Which operators carry a lower bound: 6 electrons in 5 orbitals of formamidine with the three bonds at N1 each 32° out of plane

Formamidine (CH₄N₂, SMILES NC=N, with its heavy atoms numbered from the left), with the three bonds at N1 each 32° out of plane. Bond lengths in Å: N1–C 1.36; N1–H5 1.00. We keep 6 electrons in 5 localized RHF/cc-pVDZ orbitals, and freeze the other 18. Filled in the mean field: 1 = σ(N1–C), 2 = σ(N1–H5), 3 = sp(N1). Empty: 4 = σ*(N1–H5), 5 = σ*(N1–C).

Let a_p and b_p remove an up and a down electron from orbital p, and E_pq = a_p†a_q + b_p†b_q. Then H = Σ h_pq E_pq + ½ Σ (pq|rs) (E_pq E_rs − δ_qr E_ps) is defined by these rounded integrals, with h_pq = h_qp and (pq|rs) = (qp|rs) = (rs|pq). Any others are set to zero. That can drop small repulsion integrals, apart from their mean field, which we add to h. With that and the rounding, this H is only a model of the active space. Energies are in millihartree.
h11 = −3744, h22 = −3542, h33 = −3305, h44 = −2492, h55 = −2427, h12 = −235, h13 = −140, h14 = −35, h15 = −461, h23 = −127, h24 = −494, h25 = −65, h34 = −25, h35 = −32, h45 = 33
(11|11) = 802, (11|22) = 506, (11|33) = 526, (11|44) = 473, (11|55) = 700, (22|22) = 753, (22|33) = 517, (22|44) = 668, (22|55) = 477, (33|33) = 716, (33|44) = 497, (33|55) = 508, (44|44) = 654, (44|55) = 450, (55|55) = 675
(12|12) = 28, (13|13) = 37, (14|14) = 20, (15|15) = 164, (23|23) = 36, (24|24) = 166, (25|25) = 20, (34|34) = 35, (35|35) = 34, (45|45) = 18
(11|12) = 19, (11|13) = 14, (11|14) = 16, (11|15) = 38, (11|23) = −19, (11|24) = 115, (11|25) = 28, (11|34) = −22, (11|35) = 45, (22|12) = 41, (22|13) = −14, (22|14) = 24, (22|15) = 106, (22|23) = 31, (22|24) = 36, (22|25) = 21, (22|34) = 43, (22|35) = −18, (33|13) = 35, (33|14) = −15, (33|15) = 125, (33|23) = 30, (33|24) = 138, (33|25) = −13, (33|45) = −27, (44|12) = 26, (44|14) = 15, (44|15) = 104, (44|23) = 18, (44|34) = 33, (55|15) = 13, (55|24) = 113, (55|25) = 21, (55|34) = −13, (55|35) = 33
(12|14) = 20, (12|25) = 18, (12|45) = 17, (13|15) = 21, (13|35) = 21, (14|25) = 16, (14|45) = 17, (15|24) = 57, (23|24) = 17, (23|34) = 28, (23|35) = −13, (25|45) = 17, (34|35) = −13

E₀ is the lowest energy of this finite-basis H for 6 electrons with total spin 0. ⟨H⟩ is linear in the moments γ_pq = ⟨E_pq⟩ and Γ(pq|rs) = ⟨E_pq E_rs⟩ − δ_qr γ_ps, the spin-free one- and two-electron reduced density matrices (RDMs). As H is real, we can take the state to be real, with γ_pq = γ_qp and Γ(pq|rs) = Γ(rs|pq) = Γ(qp|sr). Minimizing ⟨H⟩ over all values of the moments that meet a chosen set of necessary conditions is a semidefinite program, and gives a lower bound (the variational 2-RDM method, or bootstrap).

Our operators are the excitations E_pq, the triplet excitations M_pq = √6 b_p†a_q, the singlet pairs S_pq = b_q a_p + b_p a_q, the triplet pairs T_pq = √6 a_q a_p, the hole pairs S† and T†, and c_p = √2 a_p and c†. The square roots only clear fractions. Averaging a state over all directions of its spin leaves γ and Γ unchanged, so we always do so, for trial states too. Then γ and Γ determine the averages of our operators' products. Normal ordering gives
⟨E_pq†E_rs⟩ = δ_pr γ_qs + Γ(qp|rs)
⟨M_pq†M_rs⟩ = 3δ_pr γ_qs − Γ(qp|rs) − 2Γ(qs|rp)
⟨S_pq†S_rs⟩ = Γ(pr|qs) + Γ(ps|qr)
⟨T_pq†T_rs⟩ = Γ(pr|qs) − Γ(ps|qr)
For holes, add 2δ_pq w_rs + 2δ_rs w_pq − δ_ps w_rq − δ_rq w_ps to each Γ(pq|rs), where w = δ − γ.

The N-representability conditions that we impose are:
- Sum rules, two for the number of electrons and one for the total spin: R = Σ γ_pp − 6, R_pq = Σ_r Γ(pq|rr) − 5γ_pq and V_pq = Σ_r Γ(pr|rq) + γ_pq are zero.
- Box bounds: 0 ≤ γ_pp ≤ 2, 0 ≤ Γ(pp|qq) ≤ 4, and any other γ is within ±1 and Γ within ±2.
- ⟨A†A⟩ ≥ 0 for each single operator A above.
- The square O†O has ⟨O†O⟩ ≥ 0 for every real combination O of the operators in a chosen basis, so that their moment matrix ⟨A†B⟩ is positive semidefinite. It has a block for each type of operator, and the constant 1 counts as type E. Complete blocks give the P (S, T), Q (S†, T†) and G (E, M) conditions.

This H is small enough to diagonalize, so we do that first. To make a trial state, we take the main kets of the exact lowest state, and optimize and round their amplitudes. This trial state, which we don't normalize, gives an upper bound. In its kets, pq creates the singlet pair a_p†b_q† + a_q†b_p†, and pp creates a_p†b_p†.
ψ = 500|11 22 33⟩ − 45|11 33 44⟩ − 35|22 33 55⟩ − 9|11 22 44⟩ − 8|11 22 55⟩ − 6|15 24 33⟩ + 5|12 33 45⟩ + 4|11 22 45⟩ − 4|11 33 55⟩ − 4|12 33 44⟩ − 4|22 33 44⟩ + 4|33 44 55⟩ − 3|12 33 55⟩
Its energy is U ≈ −12948.903, and its correlation energy, counted from its first ket, is 32. The orbitals hold 1.99, 1.98, 2.00, 0.02 and 0.01 electrons. By the gap we mean U minus the lower bound, and by a gain or loss a rise or fall of the lower bound. We also use E₀ to judge our progress and decide when to stop.

We start with all 111 operators in the basis. The bound is then −12950.564, and the gap is 1.661. Adding the T1 and T2 conditions as well, ⟨O†O + OO†⟩ ≥ 0 for every cubic O, would leave 0.401. The question is which of our operators the bound needs, if we let the gap grow to a limit of about 10. Choices are made before rounding, and ties or very near ties are broken arbitrarily. Gains, losses and computed bounds follow from the rounded gaps, so a very small gain or loss shows as zero. Moments, matrix entries, weights and other diagnostics are each rounded from unrounded values, so they can disagree in the last digits, or show as zero when small. Numbers are computed in floating point unless they are called proved. Proved bounds are rounded outwards, and the windows between them come from the printed numbers, as do percentages. By the minimizer we mean the optimal moments, taken near their analytic centre if they aren't unique.

Leaving aside the smallest blocks:
block | operators | gap without it | gap with no other block
E | 26 | 35.1 | 37.9
M | 25 | 3.90 | 43.9
S | 15 | 2.361 | 2295
S† | 15 | 4.11 | 1535
T | 10 | 1.661 | 7311
T† | 10 | 2.303 | 6982

The dual solution is a certificate: it writes ⟨H⟩ as the bound plus nonnegative terms, such as weighted squares. A term's slack is its value in ψ, so the slacks add up to the gap and show where the bound, or ψ, falls short. In a tight certificate, an operator's square can therefore have a large weight only if the operator nearly annihilates ψ. A certificate's split into squares isn't unique, so squares that we quote in different places can come from different splits.

These are some of the certificate's main squares:
weight | operator | slack
574 | E15 + 0.14 E24 − 0.14 E11 + 0.27 + … | 0.11
447 | E24 − 0.17 E44 − 0.16 E22 + 0.25 + … | 0.15
99 | M15 + 0.27 M24 + 0.13 M35 − 0.11 M44 + … | 0.05
65 | M24 + 0.24 M44 + 0.14 M22 + 0.13 M34 + … | 0.05
52 | S11† + 0.48 S22† + 0.28 S35† + 0.21 S15† + … | 0.02
Since E15 puts an electron into the nearly full σ(N1–C), it nearly annihilates ψ, and its square averages to only 0.012 there.
The sum E22 + E44 counts the electrons in σ(N1–H5) and σ*(N1–H5) together, and that number fluctuates much less than its parts: its variance is 0.0021 in ψ, against 0.035 for E44 alone.
Since M15 puts an electron into the nearly full σ(N1–C), it nearly annihilates ψ, and its square averages to only 0.030 there.

Losses from leaving out sum rules instead: the R_pp → 0.000; the other R_pq → 0.000; the spin rules → 0.028; all but R → 0.084.

We first remove the whole of blocks T, c and c†, which leaves a gap of 1.661. We then try removing each operator in turn, and drop E33, M12, M13, M21, M33, M45, M54, S14, S15, S25, S34, S45, T13†, T23† and T45†, which add little. That leaves a gap of 1.712. From here we remove one operator at a time. Removing an operator is like adding an infinite ε to its diagonal entry in the moment matrix. As ε grows, the bound falls at the rate Z, the operator's diagonal entry in the certificate's Gram matrix. But Z shrinks as other operators take over, at first over the range r = −Z/(dZ/dε). So Zr is a rough guide to the loss. It is usually too low, and far too low if the others can't take over fully. One extra solve gives Z and r for every operator, from the interior-point solver's Hessian on the central path at a barrier weight of gap/200. The first time, we try every removal by solving again. After that we try the four with the least Zr, five at random, and those that lost least when last tried. We take the one that loses least, and the tables show it with a random sample of the others that we tried.

Next we remove these, with the gap after each: M43 → 1.718; M32 → 1.728; M41 → 1.740; S24 → 1.751; M52 → 1.764; M53 → 1.777; S35 → 1.794; E31 → 1.813; S23 → 1.832.

With 67 operators left, the gap is 1.832. We try 12 removals, and show 7.
operator | Z | r | Zr | loss
E11 | 51 | 0.0028 | 0.14 | 0.254
E13 | 1.7 | 0.010 | 0.017 | 0.025
E23 | 2.7 | 0.0076 | 0.021 | 0.030
E55 | 45 | 0.0033 | 0.15 | 0.272
S13 | 0.020 | 1.3 | 0.026 | 0.024
S35† | 28 | 0.0011 | 0.031 | 0.043
T12† | 4.5 | 0.0061 | 0.027 | 0.036
We remove S13, which takes a singlet pair from σ(N1–C) and sp(N1).
The new minimizer has Γ(15|15) = −0.146 (−0.139 in ψ; coefficient 164 in ⟨H⟩, counting every term with this moment) and Γ(15|35) = 0.017 (0.000 in ψ; coefficient 0 in ⟨H⟩). For A = S55, B = S11, C = S33 and D = S13,
⟨A†A⟩ = 2Γ(55|55) = 0.023449
⟨A†B⟩ = 2Γ(15|15) = −0.29149, ⟨B†B⟩ = 2Γ(11|11) = 3.972
⟨A†C⟩ = 2Γ(35|35) = −0.0788, ⟨B†C⟩ = 2Γ(13|13) = 0.007, ⟨C†C⟩ = 2Γ(33|33) = 3.99
⟨A†D⟩ = 2Γ(15|35) = 0.0343, ⟨B†D⟩ = 2Γ(11|13) = 0.000, ⟨C†D⟩ = 2Γ(13|33) = 0.002, ⟨D†D⟩ = Γ(11|33) + Γ(13|31) = 1.99
So O = A + 0.073B + 0.02C − 0.017D has ⟨O†O⟩ = −0.000070, against 0.0013 in ψ.

Next we remove E13, which leaves a gap of 1.881.

With 65 operators left, the gap is 1.881. We try 12 removals, and show 6.
operator | Z | r | Zr | loss
E22 | 42 | 0.0035 | 0.15 | 0.250
M25 | 3.1 | 0.011 | 0.034 | 0.066
M35 | 3.3 | 0.0065 | 0.021 | 0.026
S11† | 67 | 0.0032 | 0.21 | 65.5
S45† | 0.14 | 1.7 | 0.24 | 0.422
T12† | 4.7 | 0.0063 | 0.030 | 0.040
We remove M35, which moves an electron from σ*(N1–C) to sp(N1) and flips its spin.
The new minimizer has Γ(13|55) = 0.004 (0.000 in ψ; coefficient 0 in ⟨H⟩) and Γ(15|15) = −0.146 (−0.139 in ψ; coefficient 164 in ⟨H⟩). For A = M15, B = M35, C = M51 and D = M42,
⟨A†A⟩ = 3γ55 − 2Γ(11|55) − Γ(15|51) = 0.03360
⟨A†B⟩ = −2Γ(13|55) − Γ(15|53) = −0.00555, ⟨B†B⟩ = 3γ55 − 2Γ(33|55) − Γ(35|53) = 0.0054
⟨A†C⟩ = −3Γ(15|15) = 0.4375, ⟨B†C⟩ = −3Γ(15|35) = −0.0482, ⟨C†C⟩ = 3γ11 − 2Γ(11|55) − Γ(15|51) = 5.956
⟨A†D⟩ = −2Γ(14|25) − Γ(15|24) = 0.085, ⟨B†D⟩ = −Γ(24|35) − 2Γ(25|34) = 0.004, ⟨C†D⟩ = −2Γ(12|45) − Γ(15|42) = 0.01, ⟨D†D⟩ = 3γ22 − 2Γ(22|44) − Γ(24|42) = 5.93
So O = A + 0.4B − 0.07C − 0.014D has ⟨O†O⟩ = −0.00059, against 0.00065 in ψ.

Next we remove M14, which leaves a gap of 1.940.

With 63 operators left, the gap is 1.940. We try 10 removals, and show 8.
operator | Z | r | Zr | loss
E32 | 21 | 0.0012 | 0.025 | 0.050
M25 | 1.9 | 0.012 | 0.023 | 0.037
M34 | 2.6 | 0.0072 | 0.019 | 0.027
S12 | 0.042 | 1.3 | 0.055 | 0.065
S12† | 25 | 0.0029 | 0.073 | 0.279
S14† | 5.1 | 0.0070 | 0.036 | 0.061
S35† | 23 | 0.0011 | 0.025 | 0.063
T12† | 5.5 | 0.0069 | 0.038 | 0.053
We remove M34, which moves an electron from σ*(N1–H5) to sp(N1) and flips its spin.
The new minimizer has Γ(23|44) = 0.004 (0.000 in ψ; coefficient 36 in ⟨H⟩) and Γ(24|24) = −0.187 (−0.178 in ψ; coefficient 166 in ⟨H⟩). For A = M24, B = M34, C = M15 and D = M42,
⟨A†A⟩ = 3γ44 − 2Γ(22|44) − Γ(24|42) = 0.05483
⟨A†B⟩ = −2Γ(23|44) − Γ(24|43) = −0.00642, ⟨B†B⟩ = 3γ44 − 2Γ(33|44) − Γ(34|43) = 0.0052
⟨A†C⟩ = −2Γ(12|45) − Γ(15|42) = 0.0145, ⟨B†C⟩ = −2Γ(13|45) − Γ(15|43) = 0.0010, ⟨C†C⟩ = 3γ55 − 2Γ(11|55) − Γ(15|51) = 0.034
⟨A†D⟩ = −3Γ(24|24) = 0.5616, ⟨B†D⟩ = −3Γ(24|34) = −0.0453, ⟨C†D⟩ = −2Γ(14|25) − Γ(15|24) = 0.088, ⟨D†D⟩ = 3γ22 − 2Γ(22|44) − Γ(24|42) = 5.933
So O = A + 0.5B − 0.2C − 0.09D has ⟨O†O⟩ = −0.00072, against 0.0011 in ψ.

With 62 operators left, the gap is 1.967. We try 10 removals, and show 6.
operator | Z | r | Zr | loss
E11 | 44 | 0.0028 | 0.12 | 0.219
E32 | 17 | 0.0012 | 0.020 | 0.033
M31 | 11 | 0.0060 | 0.066 | 0.109
S33† | 212 | 0.0081 | 1.7 | 151.6
T12† | 5.7 | 0.0069 | 0.039 | 0.059
T34† | 34 | 0.0024 | 0.082 | 0.094
We remove E32, which moves an electron from σ(N1–H5) to sp(N1).

With 61 operators left, the gap is 2.000. We try 11 removals, and show 7.
operator | Z | r | Zr | loss
E23 | 1.4 | 0.016 | 0.022 | 0.027
E53 | 0.12 | 1.1 | 0.13 | 0.255
M15 | 78 | 0.0036 | 0.28 | 1.21
M25 | 2.4 | 0.012 | 0.029 | 0.049
S14† | 5.5 | 0.0072 | 0.040 | 0.076
S35† | 26 | 0.0012 | 0.031 | 0.110
T12† | 5.4 | 0.0072 | 0.039 | 0.062
We remove E23, which moves an electron from sp(N1) to σ(N1–H5).

With 60 operators left, the gap is 2.027. We try 12 removals, and show 8.
operator | Z | r | Zr | loss
1 | 157 | 0.00051 | 0.080 | 0.129
M23 | 1.3 | 0.037 | 0.048 | 0.082
M25 | 2.3 | 0.012 | 0.028 | 0.048
S13† | 64 | 0.0020 | 0.13 | 0.765
S14† | 5.6 | 0.0071 | 0.040 | 0.117
S34† | 39 | 0.0012 | 0.047 | 1.97
S35† | 29 | 0.0011 | 0.032 | 0.104
T35† | 25 | 0.0032 | 0.080 | 0.134
We remove M25, which moves an electron from σ*(N1–C) to σ(N1–H5) and flips its spin.
The new minimizer has Γ(24|24) = −0.187 (−0.178 in ψ; coefficient 166 in ⟨H⟩) and γ45 = −0.0029 (−0.0014 in ψ; coefficient 66 in ⟨H⟩). For A = M24, B = M25, C = M42 and D = M51,
⟨A†A⟩ = 3γ44 − 2Γ(22|44) − Γ(24|42) = 0.05487
⟨A†B⟩ = 3γ45 − 2Γ(22|45) − Γ(24|52) = −0.0062, ⟨B†B⟩ = 3γ55 − 2Γ(22|55) − Γ(25|52) = 0.0107
⟨A†C⟩ = −3Γ(24|24) = 0.5612, ⟨B†C⟩ = −3Γ(24|25) = −0.013, ⟨C†C⟩ = 3γ22 − 2Γ(22|44) − Γ(24|42) = 5.933
⟨A†D⟩ = −2Γ(14|25) − Γ(15|24) = 0.088, ⟨B†D⟩ = −3Γ(15|25) = −0.03, ⟨C†D⟩ = −2Γ(12|45) − Γ(15|42) = 0.01, ⟨D†D⟩ = 3γ11 − 2Γ(11|55) − Γ(15|51) = 5.96
So O = A + 0.4B − 0.1C − 0.01D has ⟨O†O⟩ = −0.0012, against 0.00079 in ψ.

With 59 operators left, the gap is 2.075. We try 12 removals, and show 6.
operator | Z | r | Zr | loss
E15 | 531 | 0.027 | 14 | 7.25
M11 | 90 | 0.0023 | 0.21 | 0.131
M23 | 1.2 | 0.038 | 0.046 | 0.073
S12 | 0.046 | 1.3 | 0.060 | 0.073
S44 | 49 | 0.0053 | 0.26 | 0.587
T12† | 6.1 | 0.0076 | 0.046 | 0.073
We remove T12†, which puts a triplet pair into σ(N1–C) and σ(N1–H5).
The new minimizer has Γ(15|23) = 0.023 (0.000 in ψ; coefficient 0 in ⟨H⟩) and Γ(13|25) = −0.023 (0.000 in ψ; coefficient 0 in ⟨H⟩). For A = T12† and B = T35†,
⟨A†A⟩ = 6 − 3γ11 − 3γ22 + Γ(11|22) − Γ(12|21) = 0.01
⟨A†B⟩ = Γ(13|25) − Γ(15|23) = −0.046, ⟨B†B⟩ = 6 − 3γ33 − 3γ55 + Γ(33|55) − Γ(35|53) = 0.00
So O = A + B has ⟨O†O⟩ = −0.082, against 0.0035 in ψ.

With 58 operators left, the gap is 2.148. We try 14 removals, and show 8.
operator | Z | r | Zr | loss
E11 | 48 | 0.0032 | 0.15 | 0.293
E41 | 0.059 | 1.5 | 0.089 | 0.154
E43 | 0.12 | 1.1 | 0.13 | 0.241
E52 | 0.044 | 1.7 | 0.075 | 0.131
M23 | 1.2 | 0.037 | 0.044 | 0.070
S12 | 0.047 | 1.3 | 0.061 | 0.074
S14† | 5.6 | 0.0077 | 0.043 | 0.140
S35† | 35 | 0.0011 | 0.039 | 0.131
We remove M23, which moves an electron from sp(N1) to σ(N1–H5) and flips its spin.

Next we remove these, with the gap after each: M31 → 2.267; M22 → 2.284; M44 → 2.295; M11 → 2.360; M55 → 2.374; S12 → 2.472.

With 51 operators left, the gap is 2.472. We try 17 removals, and show 8.
operator | Z | r | Zr | loss
E12 | 57 | 0.0082 | 0.47 | 0.57
E41 | 0.10 | 1.9 | 0.19 | 0.315
S55 | 48 | 0.0055 | 0.26 | 0.65
S14† | 6.6 | 0.0069 | 0.046 | 0.154
S15† | 19 | 0.0038 | 0.072 | 84.3
S22† | 67 | 0.0070 | 0.47 | 129.4
T14† | 5.7 | 0.020 | 0.11 | 0.226
T34† | 64 | 0.0051 | 0.33 | 0.354
We remove S14†, which puts a singlet pair into σ(N1–C) and σ*(N1–H5). That makes E11 matter more: its loss rises from 0.501 to 0.70.
The new minimizer has Γ(13|41) = 0.011 (0.000 in ψ; coefficient 0 in ⟨H⟩). For A = S13† and B = S14†,
⟨A†A⟩ = 2 − γ11 − γ33 + Γ(11|33) + Γ(13|31) = 0.001
⟨A†B⟩ = −γ34 + Γ(11|34) + Γ(13|41) = 0.012, ⟨B†B⟩ = 2 − γ11 − γ44 + Γ(11|44) + Γ(14|41) = 0.007
So O = A − 0.8B has ⟨O†O⟩ = −0.014, against 0.0062 in ψ.

With 50 operators left, the gap is 2.626. We try 16 removals, and show 6.
operator | Z | r | Zr | loss
E11 | 52 | 0.0042 | 0.22 | 0.70
E52 | 0.068 | 2.6 | 0.18 | 0.315
E55 | 46 | 0.0055 | 0.25 | 1.35
S33 | 0.094 | 2.1 | 0.20 | 0.249
T25† | 4.0 | 0.042 | 0.17 | 0.335
T35† | 37 | 0.0055 | 0.20 | 0.231
We remove T35†, which puts a triplet pair into sp(N1) and σ*(N1–C).
The new minimizer has γ13 = 0.0027 (0.0000 in ψ; coefficient −280 in ⟨H⟩) and γ55 = 0.0142 (0.0121 in ψ). For A = T35† and B = T15†,
⟨A†A⟩ = 6 − 3γ33 − 3γ55 + Γ(33|55) − Γ(35|53) = 0
⟨A†B⟩ = −3γ13 + Γ(13|55) − Γ(15|53) = −0.0036, ⟨B†B⟩ = 6 − 3γ11 − 3γ55 + Γ(11|55) − Γ(15|51) = 0.001
So O = A + 0.9B has ⟨O†O⟩ = −0.0057, against 0.0034 in ψ.

Next we remove these, with the gap after each: T25† → 3.10; E52 → 3.27.

With 47 operators left, the gap is 3.27. We try 13 removals, and show 7.
operator | Z | r | Zr | loss
E51 | 4.3 | 1.8 | 7.7 | 12.87
E53 | 0.13 | 1.3 | 0.17 | 0.29
M15 | 80 | 0.0054 | 0.43 | 1.95
S33 | 0.11 | 2.2 | 0.24 | 0.28
S15† | 39 | 0.0042 | 0.16 | 230.8
S34† | 29 | 0.0046 | 0.13 | 68.2
S45† | 0.22 | 2.7 | 0.59 | 0.89
We remove S33, which takes a singlet pair from sp(N1).
The new minimizer has Γ(15|15) = −0.1526 (−0.139 in ψ; coefficient 164 in ⟨H⟩), Γ(35|35) = −0.061 (−0.032 in ψ; coefficient 34 in ⟨H⟩), Γ(25|25) = −0.034 (−0.016 in ψ; coefficient 20 in ⟨H⟩), Γ(11|11) = 1.99, Γ(12|12) = 0.01, Γ(13|13) = 0.01, Γ(22|22) = 1.98, Γ(23|23) = 0.01, Γ(33|33) = 2.00 and Γ(55|55) = 0.01279. For O = S55 + 0.08 S11 + 0.03 S33 + 0.02 S22,
⟨O†O⟩ = 2Γ(55|55) + 0.0128Γ(11|11) + 0.0018Γ(33|33) + 0.0008Γ(22|22) + 0.32Γ(15|15) + 0.12Γ(35|35) + 0.08Γ(25|25) + 0.0096Γ(13|13) + 0.0064Γ(12|12) + 0.0024Γ(23|23) = 0.0562 (diagonal) − 0.0587 (cross terms) = −0.0025, against 0.0021 in ψ.

With 46 operators left, the gap is 3.55. We try 12 removals, and show 6.
operator | Z | r | Zr | loss
E15 | 494 | 0.032 | 16 | 67.1
E34 | 110 | 0.0087 | 1.0 | 188.8
E53 | 0.15 | 1.3 | 0.20 | 0.38
S11 | 0.22 | 0.63 | 0.14 | 0.41
S44 | 18 | 0.0053 | 0.10 | 0.66
S55 | 27 | 0.0043 | 0.12 | 0.68
We remove E53, which moves an electron from sp(N1) to σ*(N1–C). That makes S55† matter more: its loss rises from 3.50 to 67.7.
The new minimizer has Γ(15|15) = −0.155 (−0.139 in ψ; coefficient 164 in ⟨H⟩) and Γ(15|35) = 0.04 (0.00 in ψ; coefficient 0 in ⟨H⟩). For A = E15, B = E51, C = E42 and D = E53,
⟨A†A⟩ = γ55 + Γ(15|51) = 0.01432
⟨A†B⟩ = Γ(15|15) = −0.1547, ⟨B†B⟩ = γ11 + Γ(15|51) = 1.99
⟨A†C⟩ = Γ(15|24) = −0.067, ⟨B†C⟩ = Γ(15|42) = 0.01, ⟨C†C⟩ = γ22 + Γ(24|42) = 1.98
⟨A†D⟩ = Γ(15|35) = 0.043, ⟨B†D⟩ = γ13 + Γ(15|53) = 0.00, ⟨C†D⟩ = Γ(24|53) = 0.00, ⟨D†D⟩ = γ33 + Γ(35|53) = 1.98
So O = A + 0.08B + 0.03C − 0.02D has ⟨O†O⟩ = −0.00081, against 0.0011 in ψ.

With 45 operators left, the gap is 3.93. We try 12 removals, and show 7.
operator | Z | r | Zr | loss
1 | 305 | 0.00057 | 0.17 | 0.40
E21 | 37 | 0.014 | 0.52 | 0.94
E44 | 54 | 0.012 | 0.65 | 1.51
S44 | 13 | 0.0070 | 0.091 | 0.65
S55 | 33 | 0.0046 | 0.15 | 0.68
S15† | 34 | 0.0045 | 0.15 | 231.3
S25† | 10 | 0.026 | 0.26 | 52.8
We remove the constant.

Next we remove these, with the gap after each: S11 → 4.70; S22 → 4.89; S44 → 4.89; S55 → 4.89; T15† → 5.19; E43 → 5.57.

With 38 operators left, the gap is 5.57. We try 13 removals, and show 8.
operator | Z | r | Zr | loss
E14 | 107 | 0.025 | 2.7 | 186.6
E22 | 55 | 0.048 | 2.6 | 158.3
E41 | 0.16 | 1.6 | 0.26 | 0.50
E45 | 36 | 0.019 | 0.68 | 27.7
S15† | 53 | 0.0051 | 0.27 | 231.8
S23† | 162 | 0.018 | 2.9 | 183.6
S55† | 1.1 | 1.2 | 1.3 | 106.9
T24† | 97 | 0.0082 | 0.80 | 1.42
We remove E41, which moves an electron from σ(N1–C) to σ*(N1–H5).
The new minimizer has Γ(24|24) = −0.198 (−0.178 in ψ; coefficient 166 in ⟨H⟩) and Γ(24|42) = −0.004 (0.000 in ψ; coefficient 166 in ⟨H⟩). For A = E24, B = E42, C = E51 and D = E41,
⟨A†A⟩ = γ44 + Γ(24|42) = 0.02310
⟨A†B⟩ = Γ(24|24) = −0.1979, ⟨B†B⟩ = γ22 + Γ(24|42) = 1.975
⟨A†C⟩ = Γ(15|24) = −0.074, ⟨B†C⟩ = Γ(15|42) = 0.01, ⟨C†C⟩ = γ11 + Γ(15|51) = 1.99
⟨A†D⟩ = Γ(14|24) = 0.060, ⟨B†D⟩ = γ12 + Γ(14|42) = 0.00, ⟨C†D⟩ = Γ(14|51) = 0.00, ⟨D†D⟩ = γ11 + Γ(14|41) = 1.96
So O = A + 0.1B + 0.04C − 0.03D has ⟨O†O⟩ = −0.0012, against 0.0013 in ψ.

Next we remove these, with the gap after each: T24† → 7.29; M24 → 9.03.

With 35 operators left, the gap is 9.03. We try 9 removals, and show 6.
operator | Z | r | Zr | loss
E21 | 28 | 0.033 | 0.92 | 3.22
E45 | 21 | 0.036 | 0.76 | 29.8
M15 | 115 | 0.035 | 4.0 | 1.38
M42 | 0.11 | 4.7 | 0.52 | 0.90
M51 | 0.95 | 2.7 | 2.6 | 1.38
S44† | 2.9 | 3.2 | 9.3 | 123.3
We remove M42, which moves an electron from σ(N1–H5) to σ*(N1–H5) and flips its spin.

Every removal that we try now would take the gap past our limit, so we stop. A check of all the removals shows that the cheapest, of M15, would raise it to 10.41. We end with these 34 operators, for which the bound is −12958.83 and the gap is 9.93:
Block E: all but the constant, E13, E23, E31, E32, E33, E41, E43, E52 and E53
Block M: M15, M51
Block S†: all but S14†
Block T†: T14†, T34†

Losses don't add. Two operators that can stand in for each other lose more together than the sum, and two that need each other lose less. We try a random 40 of the 405 pairs that share an orbital or a block. These are the three that lose most relative to the sum, the two that lose least, and three more at random:
A | B | without A | without B | without both
E11 | E15 | 179.3 | 268.0 | 459
E11 | M15 | 179.3 | 0.48 | 179.6
E15 | E51 | 268.0 | 12.35 | 579
E24 | E42 | 365 | 16.44 | 725
E54 | E55 | 26.7 | 19.98 | 120.5
E54 | S35† | 26.7 | 358 | 401
S12† | S24† | 257.5 | 358 | 536
S33† | S35† | 1073 | 358 | 1255

The sum-of-squares certificate for the conditions that we chose, rounded to rational numbers and verified in exact arithmetic, proves E₀ ≥ −12958.83. These are some of its main squares:
weight | operator | slack
396 | E15 + 0.13 E24 − 0.13 E55 − 0.12 E25 + … | 0.6
389 | E24 − 0.17 E44 + 0.11 E42 − 0.1 E34 + … | 0.6
174 | S22† + 0.16 S11† + 0.12 S15† + 0.11 S44† + … | 0.3
115 | E12 − 0.71 E55 + 0.58 E44 − 0.57 E11 + … | 1.3
93 | M15 − 0.09 M51 | 0.3
88 | S11† − 0.18 S15† + 0.16 S24† + 0.09 S55† + … | 0.4
To see why E24 and E42 go together, note that E24|11 33 44⟩ = E42|11 22 33⟩. These kets have amplitudes −45 and 500 in ψ, so they cancel in E24 + 0.09 E42. Its square averages to 0.0024 in ψ, against 0.018 for E24 alone.

With the trial state, we have proved −12958.83 ≤ E₀ ≤ −12948.90, a window of 9.93, or 31% of ψ's correlation energy. Our earlier diagonalization gave E₀ ≈ −12949.30, so the lower bound is off by 9.53 and the upper by 0.40.